The one-dimensional soft-Coulomb model of He₂⁺

Three electrons on a continuous line repel by w(r) = 1/√(r² + 0.5625), in atomic units. Fixed nuclei of charges 2 and 2 at x = −0.5 and 0.5 attract each with v(x) = −2/√((x + 0.5)² + 0.5625) − 2/√((x − 0.5)² + 0.5625). E is the lowest doublet, and E′ the lowest quartet. Nuclear repulsion is not included.

Bounds, including those on v, orbital energies and Onsager's cost, are rounded outwards (lower ones down, upper ones up); a tiny safety margin can shift even round values. Gaps and the percentage recovered come from the printed numbers.

Cutting the line at ±12 with Neumann conditions can only lower E, and v ≥ −0.334 outside. With one, two or three electrons out there, their repulsion dropped and the rest bounded as below, the energy is at least −6.580 − 0.334 = −6.914, −3.780 − 2 × 0.334 = −4.448 or −3 × 0.334 = −1.002. So a lower bound for |x| < 12 holds on the whole line, up to −6.914.

At the nuclei, v(0.5) = −2/√1.5625 − 8/3 = −4.267. Inside the cuts, orbitals 1 to 8 have energies of at least −3.780, −2.490, −1.577, −1.085, −0.777, −0.587, −0.459, −0.381. Dropping w gives E ≥ −2 × 3.780 − 2.490 = −10.050.

Onsager: w is positive definite, so the three electrons with countercharges 1.2 and 1.2 at −0.5 and 0.5 have energy ≥ 0, self-terms included. In place of their repulsion, v becomes −0.8/√((x + 0.5)² + 0.5625) − 0.8/√((x − 0.5)² + 0.5625), at a cost of ½(3 + 1.2² + 1.2²)w(0) + 1.44w(1) ≤ 5.073. The new levels inside the cuts give E ≥ −2 × 1.370 − 0.685 − 5.073 = −8.498, recovering 65% of w's effect (about 2.37).

A preliminary trial state gives E ≤ −7.67. Bazley's inequality w ≥ P[P(w + c)⁻¹P]⁻¹P − c holds for any projection P and shift c > 0. If P keeps the orbital products with energy under the cutoff −7.67 + 3c, all others stay at or above −7.67, and a finite matrix gives the bound. Projected singly, the pairs in the orbitals (1,1,2), even or odd under exchange, would trade means for harmonic means:
pair | number | ⟨w⟩ | 1/⟨1/(w + 0.15)⟩ − 0.15
(1,1) even | 1 | 1.007 | 0.934
(1,2) odd | 1.5 | 0.812 − 0.147 ≈ 0.665 | 0.609
(1,2) even | 0.5 | 0.812 + 0.147 ≈ 0.959 | 0.870
First order is about −10.050 + 1.007 + 1.5 × 0.665 + 0.5 × 0.959 ≈ −7.566. The cutoff −7.22 keeps 17 doublets and gives −7.722. The best trial state's main configurations in the first eight orbitals have these uncertified weights.
orbitals | energy | in that matrix's lowest state | in the best trial state (hard-wall orbitals)
(1,1,2) | −2 × 3.780 − 2.490 = −10.050 | 0.9398 | 0.9262
(1,1,4) | −2 × 3.780 − 1.085 = −8.645 | 0.0395 | 0.0451
(1,2,3) | −3.780 − 2.490 − 1.577 = −7.847 | 0.0183 | 0.0233
(1,1,6) | −2 × 3.780 − 0.587 = −8.147 | 0.0015 | 0.0018
(1,2,5) | −3.780 − 2.490 − 0.777 = −7.047 | left out | 0.0007
(1,1,8) | −2 × 3.780 − 0.381 = −7.941 | 0.0003 | 0.0006
all others | – | 0.0006 | 0.0023

Rayleigh–Ritz with walls at ±12 gives upper bounds, and gaps are relative to w's effect, 2.37.
c | cutoff | Neumann states | lower | upper | gap | time
0.15 | −7.22 | 17 | −7.722 | −7.671 | 2.2% | 0.12 s
0.5 | −6.17 | 41 | −7.700 | −7.674 | 1.1% | 0.13 s
1 | −4.67 | 131 | −7.6863 | −7.6777 | 0.36% | 0.19 s
2 | −1.67 | 802 | −7.6810 | −7.6790 | 0.084% | 1.2 s
With fewer states, Neumann cuts at ±2 give −7.935 inside but only −8.606 outside, and walls there give −7.213. Neumann cuts at ±4 give −7.686 inside and −7.578 outside, and walls there give −7.673. Altogether −7.6810 ≤ E ≤ −7.6790.

The same method encloses the other state.
state | bound without w (inside the cuts) | main orbitals and weight | lower | upper | minus E
lowest quartet | −7.847 | (1,2,3), 87% | −6.2457 | −6.2443 | [1.4333, 1.4367]

Moving the two nuclei gives:
distance | nuclear repulsion | that plus E | E′ − E
0.5 | 4w(0.5) = 4.4376 | [−3.6423, −3.6400] | [1.6610, 1.6649]
1 | 4w(1) = 3.2000 | [−4.4810, −4.4790] | [1.4333, 1.4367]
1.5 | 4w(1.5) = 2.3851 | [−4.8328, −4.8298] | [1.1747, 1.1800]
2.5 | 4w(2.5) = 1.5325 | [−4.9186, −4.9141] | [0.7875, 0.7938]
The total falls at each step outwards.